A local average in the hard-core lattice gas on a three-dimensional net with coordination 3 and 5

The infinite net has sites A and B in each cell (x,y,z). The bonds are A–B, A–B(1,0,0), A–B(0,0,−1), B–B(0,1,0) and their translates, where a bare letter means cell 0. Each site holds n = 0 or 1 particles. The Boltzmann weight has a factor (1 − nᵢnⱼ) for each bond. Bound ⟨nᵢ⟩ on site B, averaged over the lattice's symmetries, in any periodic Gibbs state.

Bounds are rounded outwards (lower ones down, upper ones up), and the gaps between them come from the printed numbers.

Averaging over lattice symmetries keeps a state Gibbs. In a Gibbs state any finite set of free sites has Boltzmann probabilities given its boundary (the Dobrushin–Lanford–Ruelle equations), but the boundary's distribution is unknown. So any quantity's average lies between its least and greatest conditional mean, and terms that average to zero by symmetry may be added to it first. The tables give these conditional means, with one boundary state for each distinct row of means, and in each ⟨X⟩ is the wanted average. Boundary states that break an exclusion, or leave the free sites no allowed state, cannot occur and are left out.

Let site 0 = B be free, with the boundary 1 = A, 2 = A(−1,0,0), 3 = A(0,0,1), 4 = B(0,1,0), 5 = B(0,−1,0). Take X = n₀ and Y = (n₄ + n₅)/2. By symmetry ⟨X⟩ = ⟨Y⟩.
boundary | odds 0:1 | X | Y | X − (X − Y) | X − (1/3)(X − Y)
00000 | 1:1 | 1/2 | 0 | 0 | 1/3
00001 | 1:0 | 0 | 1/2 | 0.500 | 0.167
00011 | 1:0 | 0 | 1 | 1.000 | 1/3
00100 | 1:0 | 0 | 0 | 0 | 0
X − (X − Y) is least at 00000 and 00100, so ⟨X⟩ ≥ 0. X − (1/3)(X − Y) is greatest at 00000 and 00011, so ⟨X⟩ ≤ 1/3.

Let sites 0 = B and 1 = B(0,1,0) be free, with the boundary 2 = A, 3 = A(−1,0,0), 4 = A(0,0,1), 5 = B(0,−1,0), 6 = A(0,1,0), 7 = A(−1,1,0), 8 = A(0,1,1), 9 = B(0,2,0). Take X = (n₀ + n₁)/2 and Y = (n₅ + n₉)/2. By symmetry ⟨X⟩ = ⟨Y⟩.
boundary | odds 00:01:10 | X | Y | X − (X − Y) | X − (1/7)(X − Y)
00000000 | 1:1:1 | 1/3 | 0 | 0 | 2/7
00000001 | 1:0:1 | 1/4 | 1/2 | 0.500 | 2/7
00000010 | 1:0:1 | 1/4 | 0 | 0 | 0.214
00010001 | 1:0:0 | 0 | 1 | 1.000 | 0.143
00010010 | 1:0:0 | 0 | 1/2 | 0.500 | 0.071
00100010 | 1:0:0 | 0 | 0 | 0 | 0
X − (X − Y) is least at 00000000, 00000010 and 00100010, so ⟨X⟩ ≥ 0. X − (1/7)(X − Y) is greatest at 00000000 and 00000001, so ⟨X⟩ ≤ 2/7.

Let sites 0 = A, 1 = B and 2 = A(0,0,1) be free, with the boundary 3 = B(1,0,0), 4 = B(0,0,−1), 5 = A(−1,0,0), 6 = B(0,1,0), 7 = B(0,−1,0), 8 = B(0,0,1), 9 = B(1,0,1). Take X = n₁, Y = (n₆ + n₇)/2, V = (n₀ + n₂)/2 and W = n₅. By symmetry ⟨X⟩ = ⟨Y⟩ and ⟨V⟩ = ⟨W⟩.
boundary | odds 000:001:010:100:101 | X | Y | V | W | X − (4/13)(X − Y) − (2/13)(V − W) | X − (1/3)(X − Y)
0000000 | 1:1:1:1:1 | 1/5 | 0 | 2/5 | 0 | 1/13 | 0.133
0000001 | 1:0:1:1:0 | 1/3 | 0 | 1/6 | 0 | 0.205 | 0.222
0000100 | 1:1:0:1:1 | 0 | 1/2 | 1/2 | 0 | 1/13 | 0.167
0000101 | 1:0:0:1:0 | 0 | 1/2 | 1/4 | 0 | 0.115 | 0.167
0001100 | 1:1:0:1:1 | 0 | 1 | 1/2 | 0 | 0.231 | 1/3
0001101 | 1:0:0:1:0 | 0 | 1 | 1/4 | 0 | 0.269 | 1/3
0010000 | 1:1:0:1:1 | 0 | 0 | 1/2 | 1 | 1/13 | 0
0010001 | 1:0:0:1:0 | 0 | 0 | 1/4 | 1 | 0.115 | 0
0010100 | 1:1:0:1:1 | 0 | 1/2 | 1/2 | 1 | 0.231 | 0.167
0010101 | 1:0:0:1:0 | 0 | 1/2 | 1/4 | 1 | 0.269 | 0.167
0011100 | 1:1:0:1:1 | 0 | 1 | 1/2 | 1 | 0.385 | 1/3
0011101 | 1:0:0:1:0 | 0 | 1 | 1/4 | 1 | 0.423 | 1/3
0100001 | 1:0:1:0:0 | 1/2 | 0 | 0 | 0 | 0.346 | 1/3
0100101 | 1:0:0:0:0 | 0 | 1/2 | 0 | 0 | 0.154 | 0.167
0101101 | 1:0:0:0:0 | 0 | 1 | 0 | 0 | 0.308 | 1/3
0110001 | 1:0:0:0:0 | 0 | 0 | 0 | 1 | 0.154 | 0
0110101 | 1:0:0:0:0 | 0 | 1/2 | 0 | 1 | 0.308 | 0.167
0111101 | 1:0:0:0:0 | 0 | 1 | 0 | 1 | 0.462 | 1/3
X − (4/13)(X − Y) − (2/13)(V − W) is least at 0000000, 0000100 and 0010000, so ⟨X⟩ ≥ 1/13. X − (1/3)(X − Y) is greatest at 0001100, 0001101 and five other rows, so ⟨X⟩ ≤ 1/3.

Using every such identity gives a linear program for the boundary states' probabilities. Each row below adds one set of free sites, which replaces any that it contains. Gaps are relative to |⟨nᵢ⟩|, which is 0.142 at the Monte Carlo estimate.
region added | unknowns | ⟨nᵢ⟩ ≥ | ⟨nᵢ⟩ ≤ | gap | time
each single site | 16 | 0.000 | 0.334 | 235% | 0.01 s
B(0,0,−1), A | 30 | 0.090 | 0.215 | 88% | <0.01 s
B, B(0,1,0) | 76 | 0.090 | 0.194 | 73% | 0.02 s
A, B, A(0,0,1) | 106 | 0.090 | 0.191 | 71% | 0.03 s
B(0,0,−1), A, B | 282 | 0.113 | 0.191 | 55% | 0.1 s
A, A(1,0,0), B(1,0,0), A(1,0,1) | 270 | 0.113 | 0.191 | 55% | 0.08 s
A, B, B(1,0,0), A(0,0,1), A(1,0,1) | 446 | 0.119 | 0.186 | 47% | 0.3 s
A, B, A(1,0,0), B(1,0,0), A(0,0,1), A(1,0,1) | 1,326 | 0.124 | 0.177 | 37% | 5 s
A, A(1,0,0), B(1,0,0), A(0,0,1), A(1,0,1), B(1,0,1), A(1,0,2) | 1,390 | 0.124 | 0.177 | 37% | 5 s

In row 6, the range is [0.000, 0.501] from one region and its own symmetries alone, [0.090, 0.286] with identities between single sites and [0.112, 0.191] with those between pairs. Using translations as the only lattice symmetry gives [0.101, 0.191]. The largest shifts, in total variation, that each neighbour alone can cause in a site's distribution sum to as much as 5×1/2 = 2.50, so Dobrushin's criterion does not apply. With an added weight w^(nᵢ) for each site, row 6 gives [0.118, 0.177] at w = 4/5, [0.116, 0.183] at w = 7/8, [0.108, 0.199] at w = 8/7 and [0.105, 0.205] at w = 5/4.